A moment bootstrap for the Hubbard model on the zigzag ladder at n = 2/3

Spin-½ electrons move on an infinite one-dimensional lattice. The bonds are of two types:
  α (first neighbours): j–(j+1), with t = 1
  β (second neighbours): j–(j+2), with t = −1
Each site has four bonds.

  H = −Σ_bonds t T_ij + Σ_sites U d_i,

with T_ij = Σ_σ (c†_iσ c_jσ + h.c.), n_i = n_i↑ + n_i↓ and d_i = n_i↑ n_i↓. Here U = 8. There are n = 2/3 electrons per site, and e is the ground-state energy per site. Which families of operators raise the lower bound on e most?

Bounds on e are rounded outwards (lower ones down, upper ones up). Gaps and percentages come from the rounded bounds.

For any operators O_a, the matrix ⟨O_a† O_b⟩ is positive semidefinite. The expectation values (moments) of a ground state averaged over the symmetries of H obey this. So the least energy of all symmetric moments that do, and that have the given density, is a lower bound, which a sum of squares certifies. The equation of motion
  [c_2↑, H] = [c_0↑ + c_4↑] − [c_1↑ + c_3↑] + 8 n_2↓ c_2↑
suggests which O to try.

Positive density matrices on single bonds, kept throughout, give e ≥ −2.1574. At that optimum the amplitudes g = ⟨c†_i↑ c_j↑⟩ around a site have Σg² = 4 × 0.316² ≈ 0.399, above Pauli's limit ⟨n↑⟩(1 − ⟨n↑⟩) = 0.333 × 0.667 ≈ 0.222. Operators are taken from windows: those of radius 0 to 2, counted in bonds, around the sites 0 1 2 3 hold 4, 8 and 12 sites. Taking as O every c_i and c†_i in the largest window gives −1.2830. That optimum has Σg² = 2 × 0.118² + 2 × 0.207² ≈ 0.114. The site is empty, spin up, spin down or doubly occupied with probabilities 0.3359, 0.3308, 0.3308 and 0.0025, for which Cauchy–Schwarz allows 0.3308(√0.3359 + √0.0025)² ≈ 0.131. Adding b_iσ = (2n_i,−σ − 1)c_iσ gives −1.1153. With windows of radius 0, 1 and 2 this bound is −1.2998, −1.1492 and −1.1153.

Upper bounds come from trial states. Uncorrelated sites, filled at random so as to minimize just the on-site terms, have energy 0. A Hartree–Fock state (local spins up to 0.33, a net spin of 0.33 per site) gives e ≤ −0.8269. Matrix-product states of bond dimension 16, 40 and 100 give e ≤ −0.8787, −0.8967 and −0.9021. A gap is the distance from a lower bound to −0.9021, relative to the energy 0.9021 gained over the uncorrelated sites.

Each round now tries every remaining family and keeps the best. One-site operators fill the window of radius 1, and the others that of radius 0, which has 5 bonds. Here a pair i, j is a bond; a triple i, j, k is any three connected sites; ñ_i = n_i − 1; S is the spin. Adjoints and all spin components are included. The 3-site ρ is the density matrix of the sites 0 1 2, 0 1 3 and 0 2 4. A ground state also has ⟨[H, O]⟩ = 0, which is tried for number-conserving O of low degree whose equation needs no new moments. Each entry is the rise of the rounded lower bound, in percent of the distance 0.2132 from −1.1153 to the upper bound, and 0 stands for anything under 0.05.
family | new moments at first | round 1 | round 2 | round 3 | round 4 | round 5 | round 6
{n_i, n_i², S_i, c†_i c_j} | 55 | 0 | 0.8 | 0.6 | 0 | 0 | 0
{c_i c_i, c_i c_j} | 23 | 0 | 0 | 0 | 0 | 0 | 0
ñ_i c_j | 56 | 8.6 | 2.9 | 2.3 | 0.8 | 1.4 | kept
S_i c_j | 61 | 33.5 | kept | kept | kept | kept | kept
c†_i c_j c_j | 60 | 0.4 | 2.1 | 1.4 | 1.5 | kept | kept
S_i S_j | 7 | 0 | 0 | 0 | 0 | 0 | 0
ñ_i ñ_j | 5 | 0 | 0 | 0 | 0 | 0 | 0
S_i b_j | 61 | 19.8 | 4.0 | kept | kept | kept | kept
ñ_i ñ_j c_k | 157 | 0 | 0 | 1.3 | 0.3 | 0.2 | 0.5
3-site ρ | 162 | 5.8 | 3.9 | 3.7 | kept | kept | kept
⟨[H, O]⟩ = 0 | 0 | no equations | no equations | no equations | 0.1 | 0 | 0.4
Once S_i c_j is in, the gain from c†_i c_j c_j grows from 0.4% to 2.1%. Once S_i b_j is in, the gain from ñ_i ñ_j c_k grows from 0% to 1.3%. Most of what S_i b_j offered in round 1 is also supplied by S_i c_j.

In the ladder each row adds to those above it. The last columns are some uncertified means at one optimum. Sums and limits use their unrounded values.
added | moments | largest matrix | seconds for this solve alone | lower bound | gap | d_i | T_ij on α | T_ij on β | S_i·S_j on α | S_i·S_j on β | Σg² | its Cauchy–Schwarz limit
bonds only | 18 | 4 | <0.1 | −2.1574 | 139% | 0.046 | 1.263 | −1.263 | −0.181 | −0.181 | 0.399 | 0.198
c_i | 27 | 12 | <0.1 | −1.2830 | 42% | 0.003 | 0.474 | −0.829 | −0.113 | −0.246 | 0.114 | 0.131
b_i | 45 | 24 | <0.1 | −1.1153 | 24% | 0.003 | 0.400 | −0.741 | −0.334 | −0.202 | 0.089 | 0.134
S_i c_j | 106 | 34 | <0.1 | −1.0438 | 16% | 0.008 | 0.396 | −0.714 | 0.017 | −0.075 | 0.083 | 0.148
S_i b_j | 173 | 44 | <0.1 | −1.0353 | 15% | 0.010 | 0.403 | −0.709 | 0.019 | −0.071 | 0.083 | 0.151
3-site ρ | 291 | 44 | 0.2 | −1.0275 | 14% | 0.011 | 0.396 | −0.721 | 0.013 | −0.092 | 0.085 | 0.155
c†_i c_j c_j | 339 | 54 | 0.2 | −1.0242 | 14% | 0.011 | 0.393 | −0.720 | 0.005 | −0.093 | 0.084 | 0.155
ñ_i c_j | 391 | 64 | 0.2 | −1.0213 | 13% | 0.012 | 0.393 | −0.722 | 0.006 | −0.092 | 0.084 | 0.155
ñ_i ñ_j c_k | 515 | 76 | 0.4 | −1.0202 | 13% | 0.012 | 0.392 | −0.722 | 0.005 | −0.092 | 0.084 | 0.156
all the others at once | 563 | 76 | 0.5 | −1.0195 | 13% | 0.012 | 0.392 | −0.726 | 0.008 | −0.088 | 0.085 | 0.157
A spin with four neighbours has Σ_j S_i·S_j ≥ −1.5. In the row 'b_i', a site holds a spin with probability 0.660, which allows −0.990, yet the sum is −1.073. The later rows respect this to 0.01.

From the bound −1.0202 after round 6, leaving out c_i costs 0.0765; b_i costs 0.0408; S_i c_j costs 0.0221; S_i b_j costs 0.0082; 3-site ρ costs 0.0053; c†_i c_j c_j costs 0.0049; ñ_i c_j costs 0.0035; ñ_i ñ_j c_k costs 0.0011.

The gap 0.1174 of the best bound splits among the terms of H by the difference of their uncertified means:
term | coefficient per site | mean in the bound | in the best trial state | part of the gap
d_i | 8 | 0.012 | 0.014 | 0.016
T_ij on α bonds | −1 | 0.392 | 0.407 | −0.015
T_ij on β bonds | 1 | −0.726 | −0.610 | 0.116

Result: −1.0195 ≤ e ≤ −0.9021, a gap of 13%. The best mean-field energy found, −0.8269, is too high by 0.0752 to 0.1926.